Which importance score picks the best cubic operators

Example 1: LiS at 2.13 Å (doublet), in cc-pVDZ

LiS, with its nuclei 2.13 Å apart along z. We keep 7 electrons in 26 localized ROHF/cc-pVDZ orbitals of the doublet, and freeze 12 core electrons. Filled in Hartree–Fock: 1 = σ(Li–S), 2 = sp(S), 3 = px(S). Half filled: 4 = py(S). Empty: 5 = sp(Li), 6 = py(Li), 7 = px(Li), 8 = σ*(Li–S). Outer (empty, and beyond the valence shells): 9–17 = s, px, py, pz, dxy, dyz, dz², dxz, dx²−y² on Li; 18–26 = s, px, py, pz, dxy, dyz, dz², dxz, dx²−y² on S.

H is the Hamiltonian in these orbitals, defined by its integrals rounded to doubles, and E₀ is its lowest doublet energy, in this finite basis and not the continuum. Energies are in millihartree, measured from the Hartree–Fock energy, rounded to −404.99638 hartree. Hartree–Fock means the solution that our iterations reach, which need not be the lowest. Bounds are proved, rounding errors included, and other numbers are only computed. The bounds are rounded outwards, and the windows between them come from the printed numbers. A solve can stop short of its optimum, usually by under 0.1 millihartree, so two solves of the same program can differ slightly.

A lower bound L comes from a semidefinite program that writes H − L as a sum of squares, plus terms that vanish at this electron number and spin. The P, Q and G conditions supply the squares O†O in which O is a sum of terms a_p a_q (P), of terms a†_p a†_q (Q), or of terms a†_p a_q and a constant (G). The T2′ condition supplies (C + u)†(C + u) + (C + v)(C + v)†, whose three-body parts cancel. Here C is a sum of cubic terms a†_p a_q a_r, and u and v are sums of single annihilators. We take the state with S_z = S, and use the terms of T2′ that change S_z by ½. The dual program minimizes the energy over one- and two-electron density matrices that give the vanishing terms a zero mean and no allowed square a negative one. No real state need have these relaxed density matrices. A square's mean is a quadratic form in its coefficients, so each condition says that this form's matrix has no negative eigenvalue. To write it, we normal-order the terms with respect to Hartree–Fock, and count distinct products of spin-orbital operators as orthonormal.

An upper bound comes from a trial state, for which we try two or more choices of orbitals and starting point, suggested by a rough solve with T2′, and keep the most promising. Apart from the bound, we compute the state's second-order perturbation correction, from a random sample of its terms if there are too many to sum.

A selected-CI trial state of about 1 million determinants in natural orbitals gives E₀ ≤ −135.2, and second-order perturbation theory would lower its energy by less than 0.01. P, Q and G give E₀ ≥ −177.2, so the window between the bounds is 42.0 wide.

The whole T2′ matrix has rows for 26³ = 17576 index triples pqr. It gives E₀ ≥ −137.2, a window of 2.0. We now start from no triples, and add them in batches. In each round every score below proposes the remaining triples that it ranks highest, we solve with each proposal, and we keep the one that gains most. The batches' sizes are drawn at random, first as 2% to 4% of all triples and then as 45% to 90% of those that we have, and rounded to one figure. We stop once we have 97% of the whole matrix's gain, or when the next batch, before rounding, would take us past 70% of its triples. The triples pqr and prq go together, with the larger of their scores. We work out the scores with energies in hartree, and add 10⁻⁷ d_p d_q d_r to break ties. Here d_p is how far the trial state's occupation of p lies from Hartree–Fock's, plus 1 if p is half filled, and Γ_ps,qr = Σ_στ ⟨a†_pσ a†_sτ a_rτ a_qσ⟩ is the two-electron density matrix.
- median change: the median of d_p, d_q and d_r.
- integrals: the sum of (pq|sr)² over s ≠ r.
- amplitudes: the sum over s of the squared first-order amplitude (pq|sr)/(|f_p − f_q| + |f_s − f_r|), with f the diagonal of the spin-averaged Fock matrix, when q and r are occupied and p and s empty or the reverse.
- relaxed Γ: the sum of Γ_ps,qr² over s in the present relaxed density matrices, for p and s different from q and r.
- discrepancy: the sum over s of the squared difference between the present relaxed Γ_ps,qr and the trial state's.
- eigenvectors: the squared coefficient of the triple in the ten lowest eigenvectors of the whole T2′ matrix at the present relaxed density matrices, each weighted by the size of its eigenvalue, and averaged over pqr and prq.

In order of the orbitals, d = 0.037, 0.048, 0.052, 1.008, 0.003, 0.005, 0.014, 0.011, 0.002, 0.001, 0.001, 0.003, 0.001, 0.002, 0.001, 0.004, 0.001, 0.004, 0.009, 0.005, 0.009, 0.013, 0.013, 0.014, 0.014, 0.013.

Before trying a change, we find the lowest and the fifth-lowest eigenvalue of the enlarged T2′ matrix at the present relaxed density matrices, in thousandths. A negative eigenvalue is a violation, and any above −0.05 is shown as 0. For each proposal we also give its two highest triples, and its commonest patterns. A pattern such as e†ff says that p is an empty valence orbital and q and r are filled, and h is half filled, and o is outer.

Round 1, with a batch of at most 400 triples.
score | highest triples | patterns | lowest eigenvalue | fifth
median change | (4,4,4) (3,4,4) | f†ho 15%, h†fo 14%, o†fh 14% | −9.5 | −4.2
integrals | (1,8,1) (2,2,2) | o†oo 18%, f†fo 16%, o†fo 14% | −16.5 | −3.7
amplitudes | (6,4,4) (26,4,4) | f†oo 22%, o†ff 19%, o†fh 16% | −4.8 | −2.2
relaxed Γ | (24,2,2) (2,24,24) | f†oo 20%, o†ff 20%, o†fh 14% | −9.5 | −4.8
discrepancy | (2,3,2) (3,3,2) | o†ff 14%, o†fh 10% | −22.1 | −5.5
eigenvectors | (1,2,2) (1,1,1) | o†fo 24%, f†fo 17%, o†ho 11% | −24.1 | −7.7
Gains (here and below, from the unrounded bounds), largest first: eigenvectors 8.7, discrepancy 7.7, relaxed Γ 6.0, integrals 4.4, amplitudes 3.6, median change 1.3.
The best proposal makes 399 triples and gives E₀ ≥ −168.5, a window of 33.3.

Round 2, with a batch of at most 200 triples.
score | highest triples | patterns | lowest eigenvalue | fifth
median change | (24,4,4) (4,25,4) | o†fh 18%, f†ho 16%, h†fo 16% | −0.7 | −0.4
integrals | (1,21,1) (24,24,8) | o†oo 29%, o†eo 24%, f†fo 13% | −2.1 | −1.0
amplitudes | (6,4,4) (26,4,4) | f†oo 19%, o†fh 19%, o†ff 18% | −3.4 | −2.5
relaxed Γ | (24,2,2) (25,2,2) | o†ff 20%, f†oo 20%, o†fh 18% | −4.0 | −3.0
discrepancy | (6,4,2) (6,4,1) | o†ff 21%, o†fh 15% | −3.4 | −2.5
eigenvectors | (4,3,3) (4,6,4) | f†fo 12%, o†oo 12% | −2.8 | −1.6
Gains, largest first: relaxed Γ 4.3, amplitudes 3.9, discrepancy 2.8, integrals 1.8, eigenvectors 1.3, median change 0.28.
The best proposal makes 599 triples and gives E₀ ≥ −164.1, a window of 28.9.

Round 3, with a batch of at most 400 triples.
score | highest triples | patterns | lowest eigenvalue | fifth
median change | (24,4,4) (4,25,4) | f†fo 18%, h†fo 16%, f†ho 15% | −3.5 | −2.4
integrals | (1,21,1) (24,24,8) | o†oo 35%, o†eo 20%, f†fo 14% | −3.8 | −1.3
amplitudes | (4,20,20) (24,4,4) | f†oo 26%, f†eo 23%, o†ff 17% | −7.0 | −2.8
relaxed Γ | (12,2,2) (21,3,1) | f†oo 27%, f†eo 19%, o†ff 19% | −8.0 | −3.4
discrepancy | (2,6,2) (4,6,2) | o†ff 15%, f†oo 14%, o†fh 10% | −8.4 | −2.9
eigenvectors | (4,3,3) (4,2,2) | o†oo 15% | −4.9 | −2.3
Gains, largest first: relaxed Γ 12.1, amplitudes 10.0, discrepancy 9.2, median change 5.0, integrals 4.2, eigenvectors 3.5.
The best proposal makes 999 triples and gives E₀ ≥ −152.1, a window of 16.9.

Round 4, with a batch of at most 600 triples.
score | highest triples | patterns | lowest eigenvalue | fifth
median change | (4,25,4) (25,4,4) | f†fo 34%, h†fo 15%, f†ho 14% | −4.2 | −1.6
integrals | (1,21,1) (24,24,8) | o†oo 36%, o†eo 17%, f†fo 12% | −2.6 | −1.0
amplitudes | (4,14,6) (11,4,4) | f†oo 38%, f†eo 26%, h†oo 15% | −2.3 | −1.6
relaxed Γ | (3,4,2) (7,1,1) | f†oo 34%, f†eo 23%, h†oo 11% | −5.0 | −2.2
discrepancy | (2,6,2) (4,6,2) | f†oo 16%, f†fo 14%, f†eo 11% | −4.4 | −2.2
eigenvectors | (4,3,3) (7,6,4) | o†fo 18%, o†ho 11%, o†oo 11% | −5.3 | −2.7
Gains, largest first: eigenvectors 5.4, median change 5.4, relaxed Γ 5.0, discrepancy 5.0, integrals 3.3, amplitudes 3.0.
The best proposal makes 1599 triples and gives E₀ ≥ −146.7, a window of 11.5.

Round 5, with a batch of at most 900 triples.
score | highest triples | patterns | lowest eigenvalue | fifth
median change | (4,25,4) (25,4,4) | f†fo 25%, o†fo 12% | −1.7 | −1.3
integrals | (24,24,8) (23,23,8) | o†oo 34%, o†eo 16% | −1.2 | −0.7
amplitudes | (4,14,6) (11,4,4) | f†oo 44%, f†eo 22%, h†oo 15% | −2.1 | −1.6
relaxed Γ | (14,2,1) (7,1,1) | f†oo 41%, f†eo 21%, h†oo 11% | −2.5 | −1.9
discrepancy | (2,6,2) (1,7,1) | f†oo 29%, f†eo 14%, h†oo 12% | −2.9 | −1.6
eigenvectors | (1,4,3) (3,22,3) | o†fo 22%, o†oo 16% | −2.5 | −1.1
Gains, largest first: discrepancy 4.6, median change 4.5, relaxed Γ 4.3, amplitudes 3.8, eigenvectors 3.6, integrals 2.5.
The best proposal makes 2499 triples and gives E₀ ≥ −142.1, a window of 6.9.

Round 6, with a batch of at most 1000 triples.
score | highest triples | patterns | lowest eigenvalue | fifth
median change | (10,4,4) (4,13,4) | o†fo 27%, f†fo 14% | −0.8 | −0.5
integrals | (24,24,8) (23,23,8) | o†oo 35%, o†eo 18%, e†eo 11% | −1.1 | −0.6
amplitudes | (2,9,8) (4,11,7) | f†oo 34%, f†eo 13%, o†ho 12% | −0.9 | −0.6
relaxed Γ | (2,9,8) (2,21,12) | f†oo 21%, o†fo 21% | −1.4 | −0.7
discrepancy | (3,22,12) (12,4,3) | f†oo 18%, o†fo 12%, o†fe 10% | −1.3 | −0.9
eigenvectors | (8,21,3) (21,25,3) | o†fo 24%, o†oo 16%, o†fe 11% | −1.7 | −1.1
Gains, largest first: eigenvectors 2.9, discrepancy 2.2, relaxed Γ 2.1, integrals 1.8, median change 1.4, amplitudes 1.1.
The best proposal makes 3499 triples and gives E₀ ≥ −139.3, a window of 4.1.

Round 7, with a batch of at most 3000 triples.
score | highest triples | patterns | lowest eigenvalue | fifth
median change | (10,4,4) (4,13,4) | o†oo 25%, o†fo 18%, o†eo 11% | −0.6 | −0.3
integrals | (2,18,2) (25,25,19) | o†oo 30%, o†eo 20% | −0.5 | −0.4
amplitudes | (2,9,8) (4,11,7) | o†ho 15%, f†oo 14%, o†fo 14% | −0.8 | −0.4
relaxed Γ | (2,9,8) (2,21,12) | o†fo 18%, o†oo 14%, e†oo 10% | −0.8 | −0.5
discrepancy | (3,22,12) (12,4,3) | o†fo 19%, o†oo 11% | −0.8 | −0.5
eigenvectors | (5,26,5) (26,26,26) | o†oo 26%, o†fo 23%, o†eo 14% | −0.8 | −0.5
Gains, largest first: discrepancy 1.5, amplitudes 1.4, relaxed Γ 1.4, eigenvectors 1.3, integrals 1.2, median change 1.1.
The best proposal makes 6498 triples and gives E₀ ≥ −137.8, a window of 2.6.

So 37% of the triples gain 39.4 of the possible 40.0, or 98%.

Example 2: AsH⁻ at 2.15 Å (doublet), in cc-pVDZ

The definitions and methods carry over from above, with every symbol now referring to this example.

AsH⁻, with its nuclei 2.15 Å apart along z. We keep 7 electrons in 18 localized ROHF/cc-pVDZ orbitals of the doublet, and freeze 28 core electrons. Filled in Hartree–Fock: 1 = s(As), 2 = px(As), 3 = σ(As–H). Half filled: 4 = py(As). Empty: 5 = σ*(As–H). Outer (empty, and beyond the valence shells): 6–14 = s, px, py, pz, dxy, dyz, dz², dxz, dx²−y² on As; 15–18 = s, px, py, pz on H.

Energies are in millihartree, measured from the Hartree–Fock energy, rounded to −2234.66049 hartree.

A selected-CI trial state of about 390,000 determinants in localized orbitals gives E₀ ≤ −124.9, and second-order perturbation theory would lower its energy by less than 0.01. P, Q and G give E₀ ≥ −161.1, so the window between the bounds is 36.2 wide.

The whole T2′ matrix has rows for 18³ = 5832 index triples pqr. It gives E₀ ≥ −127.1, a window of 2.2. We now start from no triples, and add them in batches.
- occupied indices: how many of p, q and r are occupied in Hartree–Fock.
- occupied annihilators: how many of q and r are occupied in Hartree–Fock.
- exchange: the exchange integral (pq|qp) times d_r.
- trial Γ: the sum of Γ_ps,qr² over s in the trial state, for p and s different from q and r.

In order of the orbitals, d = 0.047, 0.046, 0.114, 1.008, 0.116, 0.008, 0.012, 0.007, 0.004, 0.013, 0.009, 0.010, 0.013, 0.013, 0.006, 0.001, 0.001, 0.002.

Round 1, with a batch of at most 200 triples.
score | highest triples | patterns | lowest eigenvalue | fifth
occupied indices | (4,4,4) (3,4,4) | f†ff 14%, h†ho 13%, f†ho 11% | −8.3 | −6.0
occupied annihilators | (4,4,4) (5,4,4) | o†fh 39%, o†ff 14%, f†ff 14% | −7.4 | −3.5
exchange | (17,17,4) (16,16,4) | o†ho 25% | −2.4 | −1.6
relaxed Γ | (3,5,5) (5,3,3) | f†oo 24%, o†ff 22%, o†fh 16% | −11.8 | −2.9
trial Γ | (3,5,5) (5,3,3) | f†oo 29%, o†ff 28%, f†eo 12% | −11.1 | −2.1
discrepancy | (2,2,2) (1,2,1) | o†ff 16%, f†fo 12%, o†fh 10% | −17.3 | −9.9
Gains (here and below, from the unrounded bounds), largest first: discrepancy 3.7, relaxed Γ 2.5, trial Γ 1.9, occupied annihilators 1.7, occupied indices 1.1, exchange 0.20.
The best proposal makes 199 triples and gives E₀ ≥ −157.4, a window of 32.5.

Round 2, with a batch of at most 100 triples.
score | highest triples | patterns | lowest eigenvalue | fifth
occupied indices | (3,4,4) (1,4,4) | h†ho 20%, f†ff 13%, f†fh 10% | −6.5 | −3.0
occupied annihilators | (3,4,4) (1,4,4) | o†fh 48%, f†ff 13%, f†fh 10% | −7.7 | −4.6
exchange | (17,17,4) (16,16,4) | o†ho 34%, f†ho 12%, o†fh 12% | −6.2 | −1.9
relaxed Γ | (1,5,5) (5,2,2) | f†oo 31%, o†ff 20%, f†eo 14% | −14.9 | −6.1
trial Γ | (1,5,5) (5,2,2) | f†oo 35%, o†ff 25%, f†eo 12% | −13.7 | −6.2
discrepancy | (1,5,5) (9,4,3) | o†ff 18%, f†oo 14%, o†fh 14% | −18.4 | −4.8
Gains, largest first: discrepancy 6.8, relaxed Γ 6.7, trial Γ 6.6, occupied annihilators 4.9, exchange 2.5, occupied indices 2.2.
The best proposal makes 298 triples and gives E₀ ≥ −150.6, a window of 25.7.

Round 3, with a batch of at most 200 triples.
score | highest triples | patterns | lowest eigenvalue | fifth
occupied indices | (3,4,4) (1,4,4) | h†fo 28%, f†ho 24%, o†fh 13% | −5.0 | −2.5
occupied annihilators | (3,4,4) (1,4,4) | o†ff 34%, o†fh 22% | −6.2 | −3.6
exchange | (17,17,4) (16,16,4) | o†ho 29%, o†fo 19%, o†eo 13% | −4.0 | −3.2
relaxed Γ | (3,12,5) (3,15,15) | f†oo 40%, o†ff 17%, f†eo 11% | −11.1 | −5.0
trial Γ | (3,12,5) (2,13,12) | f†oo 44%, o†ff 17%, f†eo 13% | −10.1 | −5.0
discrepancy | (13,4,2) (1,7,2) | f†oo 24%, o†ff 12%, f†eo 10% | −9.5 | −5.5
Gains, largest first: relaxed Γ 9.8, trial Γ 8.9, occupied annihilators 7.8, discrepancy 7.4, occupied indices 3.7, exchange 3.4.
The best proposal makes 497 triples and gives E₀ ≥ −140.8, a window of 15.9.

Round 4, with a batch of at most 400 triples.
score | highest triples | patterns | lowest eigenvalue | fifth
occupied indices | (3,4,4) (1,4,4) | f†fo 40%, h†fo 18%, f†ho 15% | −7.9 | −3.0
occupied annihilators | (3,4,4) (1,4,4) | o†ho 20%, h†fo 15%, f†ho 12% | −6.2 | −3.9
exchange | (17,17,4) (16,16,4) | o†ho 40%, o†fo 20% | −5.6 | −3.0
relaxed Γ | (15,4,1) (2,10,5) | f†oo 27% | −6.6 | −4.2
trial Γ | (2,12,12) (3,15,5) | f†oo 29%, o†fo 10% | −7.7 | −3.0
discrepancy | (4,10,5) (2,10,5) | f†fo 16%, f†oo 12% | −8.9 | −4.6
Gains, largest first: discrepancy 6.8, relaxed Γ 5.8, trial Γ 4.8, occupied annihilators 4.7, exchange 4.6, occupied indices 4.0.
The best proposal makes 897 triples and gives E₀ ≥ −134.0, a window of 9.1.

Round 5, with a batch of at most 700 triples.
score | highest triples | patterns | lowest eigenvalue | fifth
occupied indices | (2,4,3) (3,4,2) | o†ho 30%, f†fo 19% | −3.4 | −1.7
occupied annihilators | (2,4,3) (3,4,2) | o†ho 39%, f†fo 13%, o†fo 11% | −3.3 | −1.8
exchange | (17,17,4) (16,16,4) | o†ho 27%, o†oo 25%, o†fo 14% | −3.8 | −2.0
relaxed Γ | (2,15,13) (1,15,13) | o†fo 23%, f†oo 22% | −2.9 | −2.3
trial Γ | (2,15,5) (2,15,13) | f†oo 24%, o†fo 23% | −2.6 | −2.1
discrepancy | (2,11,11) (11,2,2) | o†fo 21%, f†oo 16% | −3.8 | −3.1
Gains, largest first: discrepancy 4.0, exchange 3.6, relaxed Γ 3.2, trial Γ 3.0, occupied annihilators 2.6, occupied indices 2.5.
The best proposal makes 1597 triples and gives E₀ ≥ −129.9, a window of 5.0.

Round 6, with a batch of at most 1000 triples.
score | highest triples | patterns | lowest eigenvalue | fifth
occupied indices | (4,3,2) (3,7,4) | o†fo 37%, o†ho 25% | −1.2 | −0.9
occupied annihilators | (4,3,2) (7,4,3) | o†fo 55%, o†ho 26% | −1.2 | −0.9
exchange | (17,17,4) (16,16,4) | o†fo 27%, o†oo 25%, o†ho 18% | −1.1 | −0.9
relaxed Γ | (1,15,13) (2,13,6) | o†fo 30%, o†oo 26% | −1.6 | −1.0
trial Γ | (1,15,13) (2,13,6) | o†oo 28%, o†fo 27% | −1.5 | −0.9
discrepancy | (1,15,13) (6,7,1) | o†fo 30%, o†oo 24%, o†ho 10% | −1.6 | −1.0
Gains, largest first: discrepancy 2.1, exchange 1.9, occupied annihilators 1.8, relaxed Γ 1.8, trial Γ 1.7, occupied indices 1.5.
The best proposal makes 2596 triples and gives E₀ ≥ −127.9, a window of 3.0.

So 45% of the triples gain 33.2 of the possible 34.0, or 98%.